Two electrons in an oblate quantum dot

Two electrons in a trap with frequencies 1, 1 and 1.2 have the relative Hamiltonian H = p² + ¼[x² + y² + 1.44z²] + λ/r on ℝ³, in oscillator units, with λ = 6. E₁ ≤ E₂ ≤ … are its singlet levels that are even in z, with angular momentum 0 about that axis.

Bounds, including ρ, are rounded outwards (lower ones down, upper ones up). Gaps come from the printed numbers.

At λ = 0, the levels 1.2(i + ½) + (j + 1), with i even and j = 0, 2, …, begin with 1.6 at (0, 0), 3.6 at (0, 2), 4 at (2, 0), 5.6 at (0, 4), 6 at (2, 2), 6.4 at (4, 0) and 7.6 at (0, 6). The tangent 6/r ≥ 9/2.45 − 3r²/2.45³ takes 0.8160 off each squared trap frequency, leaving modes 0.7899 and 0.4290. So E₁ ≥ 4.497 from 3.6735 + 0.5 × 0.7899 + 1 × 0.4290 and E₂ ≥ 5.355 from 3.6735 + 0.5 × 0.7899 + 3 × 0.4290.

Trial functions are rᵏ Y(l, m = 0) exp(−0.275r²), with θ the angle from the z axis and |l| ≤ k ≤ D. H sends rᵏ to [l(l + 1) − k(k + 1)]rᵏ⁻² + λrᵏ⁻¹ + (1.1k + 1.65)rᵏ + (−0.0525 + 0.11 cos²θ)rᵏ⁺², and between l = 0, 2 and 4, cos²θ has diagonal 1/3, 11/21, 39/77 and couplings √(4/45) and √(16/245).

Levels rise with λ, and if Eₙ₊₁ ≥ ρ, a state with mean η < ρ and variance σ² proves Eₙ ≥ η − σ²/(ρ − η). So start from E₇ ≥ 7.6, and raise λ while the Ritz value of E₆ (D = 28) stays under that.
λ | Ritz values just below η | η − σ²/(ρ − η) | from here on
2.5 | 4.86, 5.34, 6.69, 7.03 | 7.5277 − (1.9×10⁻²⁵)/(7.6 − 7.5277) | E₆ ≥ 7.527
3.6 | 3.90, 5.33, 5.89, 7.09 | 7.4723 − (8.6×10⁻²⁶)/(7.527 − 7.4723) | E₅ ≥ 7.472
4.6 | 4.40, 5.74, 6.37 | 7.4355 − (1.8×10⁻²⁶)/(7.472 − 7.4355) | E₄ ≥ 7.435

At λ = 6, take ρ = 7.435. On the lowest three Ritz vectors, each negative eigenvalue μ of H − ρ against (H − ρ)² gives one of Lehmann's lower bounds ρ + 1/μ, from E₃ down. E₁'s gap is relative to its Coulomb shift 3.44.
D | functions | E₃ | E₂ | E₁ | σ² for E₁ | gap | time
4 | 9 | [6.62, 7.00] | [6.236, 6.295] | [5.04048, 5.04138] | 0.0018 | 0.026% | 9 ms
6 | 16 | [6.9791, 6.9839] | [6.28714, 6.28761] | [5.0411635, 5.0411678] | 9.9×10⁻⁶ | 0.00013% | 20 ms
8 | 25 | [6.983665, 6.983693] | [6.2875305, 6.2875342] | [5.041166601, 5.041166622] | 4.7×10⁻⁸ | 6.1×10⁻⁷% | 20 ms
For E₁ alone, ρ = 5.355 would have served too. E₁'s trial state has weights 0.9644, 0.0352, 0.0003 in l = 0, 2, 4, and under 0.0001 in each other l.